Onsager's bound for 73 ions in a round harmonic trap

73 classical point ions move in three dimensions: 40 of kind A (charge q = 1, stiffness s = 1), 25 of kind B (charge q = 3, stiffness s = 3) and 8 of kind C (charge q = 3, stiffness s = 4). A pair at distance r has the energy qq′/r, and the trap gives each particle qsρ²/2, where ρ is its distance from the centre. Enclose the lowest energy E₀.

Bounds are rounded outwards (lower ones down, upper ones up). Percentage gaps come from the printed bounds.

Onsager's idea is to smear each charge over a ball of radius a. By Newton's theorem that can only lower the repulsions, and it adds the self-energy 3q²/(5a). The result is a charged fluid, whose energy is convex in its density, so it can't lie below the fluid's equilibrium.

The fluid. A layer that encloses the charge y balances at ρ³ = y/s, and adds (3/2)(sy²)^(1/3) per unit charge, whose integral is 0.9(sy⁵)^(1/3). Stiffer kinds lie inside, with empty gaps between them.
kind | y | ρ | energy
C | 0 to 24 | 0 to 1.817 | 285.29
B | 24 to 99 | 2 to 3.208 | 2490.86
A | 99 to 139 | 4.626 to 5.18 | 1450.08
The total is 4226.23.

Smearing also raises a particle's trap energy by (3/10)qsa². The two costs are least at a³ = q/s, when the ball has the fluid's density, and then total 0.9q²/a. The table uses the unrounded a.
kind | a | cost each | cost in all
A | 1 | 0.9 | 36.00
B | 1 | 8.1 | 202.50
C | 0.9086 | 8.9152 | 71.32
Subtracting 309.82 gives E₀ ≥ 3916.4.

The best of 159 numerical descents gives 3916.4 ≤ E₀ ≤ 3935.7. Its particles lie at these ρ:
kind | fluid | crystal | 2a | median distance to the nearest particle of any kind
A | 4.63–5.18 | 40 at 4.85–4.88 | 2.00 | 2.54
B | 2.00–3.21 | 25 at 2.57–2.64 | 2.00 | 1.64
C | 0.00–1.82 | 8 at 1.24–1.25 | 1.82 | 1.45

Overlapping balls account for 2.5% of the gap (uncertified, from unrounded values): 47 BB pairs within 2.00, the closest at 1.77 (0.1%); 30 BC pairs within 1.91, the closest at 1.52 (1.2%) and 16 CC pairs within 1.82, the closest at 1.44 (1.2%). The rest is the smeared crystal's energy above the fluid's. Relative to the correlation energy, 290.5, by which the crystal undercuts the 4226.23 of the fluid, the gap is 6.6%. Other shapes, each at its best size, do no better:
smearing | lower bound | gap
hollow spheres | 3900.9 | 12%
Gaussian clouds | 3905.8 | 10%
balls of one radius, 0.977 | 3915.8 | 6.9%

By the virial theorem the trap holds a third of E₀, so in any ground state its energy is between 1305.4 and 1311.9.